Heat-bath dynamics of the 3-state Potts chain

Each site of an infinite chain has one of the colours a, b, c. A configuration's weight has a factor 2 for each pair of equal neighbours and 4 for each a. At rate 1 each site is redrawn given all the others. Bound the generator's gap Δ in equilibrium.

All bounds are rounded outwards (lower ones down, upper ones up). The percentage width comes from the printed bounds, as does the percentage after “at least”, which is rounded down.

Minus the generator is H = Σhᵢ, with projectors hᵢ = 1 − (conditional average over site i). In each context, with a dot for that site, the odds of a:b:c are
16:1:1 in a·a
8:2:1 in a·b b·a
8:1:2 in a·c c·a
4:4:1 in b·b
2:1:1 in b·c c·b
4:1:4 in c·c

Path coupling gives Δ ≥ κ if a one-site difference between two copies always heals faster, by κ, than it spreads. The difference heals at rate 1, and spreads at the total variation by which it shifts a neighbour's law. When the site beyond is a, b, c, that is:
difference | either side | worst total
a/b | 16/99, 28/99, 5/22 | 56/99
a/c | 16/99, 5/22, 28/99 | 56/99
b/c | 1/11, 7/36, 7/36 | 7/18
So κ = 1 − 56/99 = 43/99.

On 2 free sites (in parentheses) between fixed ones, the slowest blocks of H are
b(aa,ab,ac,ba,bb,bc,ca,cb,cc)b (and 1 more with this spectrum): [[216,−72,−36,−72,0,0,−36,0,0], [−288,544,−36,0,−176,0,0,−44,0], [−288,−72,558,0,0,−99,0,0,−99], [−288,0,0,544,−176,−44,−36,0,0], [0,−176,0,−176,440,−44,0,−44,0], [0,0,−198,−176,−176,649,0,0,−99], [−288,0,0,−72,0,0,558,−99,−99], [0,−176,0,0,−176,0,−198,649,−99], [0,0,−198,0,0,−99,−198,−99,594]]/396, characteristic polynomial x(x − 2)⁴(396x² − 625x + 245)(396x² − 959x + 579), eigenvalues 0, 0.725, 0.853, 1.15, 1.27, …
b(aa,ab,ac,ba,bb,bc,ca,cb,cc)c (and 1 more with this spectrum): [[216,−36,−72,−72,0,0,−36,0,0], [−288,580,−72,0,−176,0,0,−44,0], [−288,−36,522,0,0,−99,0,0,−99], [−288,0,0,522,−99,−99,−36,0,0], [0,−176,0,−198,517,−99,0,−44,0], [0,0,−198,−198,−99,594,0,0,−99], [−288,0,0,−72,0,0,580,−44,−176], [0,−176,0,0,−176,0,−176,704,−176], [0,0,−198,0,0,−99,−176,−44,517]]/396, eigenvalues 0, 3/4, 83/99, 115/99, 5/4, …

A short certificate, checked exactly, is M = {h₁,h₂} + ΣᵢΣ_P aᵢ(P) Pᵢ ≥ 0, where h = ΣP, with one projector P for each context:
context | a₁, a₂ | 1 − Σa
a·a, b·b, b·c, c·b, c·c | 0.2, 0.22 | 0.58
a·b, a·c | 0.1, 0.32 | 0.58
b·a | 0.4, 0.02 | 0.58
c·a | 0.35, 0.07 | 0.58
The anticommutators have total weight 1 at distance 1, as in H², and farther terms commute and have products ≥ 0. So the translates of M add up to at most H² − 0.58H, and Δ ≥ 0.58.

The transfer matrix on a, b, c is [[8,1,1], [4,2,1], [4,1,2]]. From (x − 1)(x² − 11x + 16) = 0 its top eigenvalue is (11 + √57)/2, with left vector (1, 0.1594, 0.1594) and right (1, 0.6375, 0.6375). Unrounded, these give P(aa) = 0.717, P(ab) = 0.0571, P(ac) = 0.0571, P(ba) = 0.0571, P(bb) = 0.0182, P(bc) = 0.00910, P(ca) = 0.0571, P(cb) = 0.00910, P(cc) = 0.0182.

Upper bounds. A test function Σₓe^(ikx)uₓ gives Δ ≤ f/S, its Dirichlet form over its variance, per site. Below, [w] is 1 where the string w occurs and 0 elsewhere. For u = [a] at k = 0, f sums probability × rate × |change|² over one direction of each move that contributes: a(b→a)a 0.038647 × 8/9 × 1; a(b→a)b 0.012318 × 8/11 × 1; a(b→a)c 0.0061589 × 8/11 × 1; a(c→a)a 0.038647 × 8/9 × 1; a(c→a)b 0.0061589 × 8/11 × 1; a(c→a)c 0.012318 × 8/11 × 1; b(b→a)a 0.012318 × 8/11 × 1; b(b→a)b 0.0039260 × 4/9 × 1; b(b→a)c 0.0019630 × 1/2 × 1; b(c→a)a 0.0061589 × 8/11 × 1; b(c→a)b 0.00098151 × 4/9 × 1; b(c→a)c 0.0019630 × 1/2 × 1; c(b→a)a 0.0061589 × 8/11 × 1; c(b→a)b 0.0019630 × 1/2 × 1; c(b→a)c 0.00098151 × 4/9 × 1; c(c→a)a 0.012318 × 8/11 × 1; c(c→a)b 0.0019630 × 1/2 × 1; c(c→a)c 0.0039260 × 4/9 × 1. S is the Fourier sum of the covariances at all distances, and both come from unrounded values. The best few distinct bounds from each length of string, with k the best multiple of π/2 or π/3 for each u:
u | mean | covariance at distance 0, 1, … | k | S | f | Δ ≤
[a] | 0.831 | 0.140, 0.0261, 0.00486 | 0 | 0.2045 | 0.1307 | 0.640
[b] | 0.0844 | 0.0773, 0.0111, 0.00170 | 0 | 0.1035 | 0.07385 | 0.714
[a] − [b] | 0.747 | 0.358, 0.0633, 0.0114 | 0 | 0.5125 | 0.3353 | 0.655
[b] − [c] | 0 | 0.169, 0.0182, 0.00196 | 0 | 0.210 | 0.165 | 0.786
[aa] | 0.717 | 0.203, 0.104, 0.0194 | 0 | 0.460 | 0.329 | 0.716
[ab] | 0.0571 | 0.0539, −0.00326, −0.000607 | 0 | 0.0458 | 0.0518 | 1.14
[aaa] | 0.618 | 0.236, 0.151, 0.0777 | 0 | 0.7289 | 0.5729 | 0.786
[aab] | 0.0493 | 0.0468, −0.00243, −0.00243 | π/3 | 0.0478 | 0.0593 | 1.25
Optimizing u on 2, 3, 4, 5 sites (6, 18, 54, 162 parameters, 0.2 s) gives Δ ≤ 0.6393, 0.63818, 0.63809, 0.63808 at k = 0.

Lower bounds. Let εₘ be the least nonzero level of m consecutive terms with the worst fixed boundary. Terms more than 1 apart commute, so their products are ≥ 0, and ‖h‖ ≤ 1. Squaring the block and adding its translates, as Knabe did, then gives Δ ≥ (mεₘ − 1)/(m − 1). Gosset and Mozgunov's weights j(m + 1 − j) on the terms give (35/32)(ε₅ − 1/7) at m = 5. More flexibly, a semidefinite program makes Σᵢⱼhᵢhⱼ/(m − |i − j|) − γΣhᵢ/m + Y⊗1 − 1⊗Y ≥ 0 on the block, where Y acts on the excited states of m − 1 terms, within each class of strings that they connect. Over all translates Y cancels and only distant products are missing, so H² ≥ γH and Δ ≥ γ.
m | largest matrix | εₘ ≥ | that boundary | Knabe | Gosset–Mozgunov | unknowns in Y | γ | seconds
2 | 9 | 0.7254 | b…b | 0.4508 | 0.4508 | 27 | 0.595 | 0.05
3 | 27 | 0.6746 | b…b | 0.5119 | 0.520 | 324 | 0.6327 | 0.1
4 | 81 | 0.6599 | b…b | 0.546 | 0.5475 | 3159 | 0.63748 | 10
5 | 243 | 0.6534 | b…b | 0.566 | 0.558 | – | not run | 0.4

What mattered at m = 3. Each version of that inequality is limited by a worst block state (uncertified), whose products at distance 0, 1, … add up to about the best γ, in units of its energy. With Y = 0 it has 25, 50, 25% of its energy on successive terms (averaged over degenerate states), whereas Y forces equal shares.
version | % of its energy in the leading contexts | products by distance | γ
Y = 0 | a·b: 15.4, a·c: 15.4, b·a: 15.4, c·a: 15.4, the rest: 38.4 | 1.000, −0.488, 0.002 | 0.514
no products beyond distance 1 | a·a: 35, a·b: 12, a·c: 12, b·a: 12, the rest: 29 | 1.000, −0.397 | 0.602
full | a·a: 50, a·b: 10, a·c: 10, b·a: 10, the rest: 20 | 1.000, −0.371, 0.003 | 0.6327

So 0.63748 ≤ Δ ≤ 0.63808, a width of 0.094% of the upper bound. The level ε₅ exceeds Δ by at least 2.4%.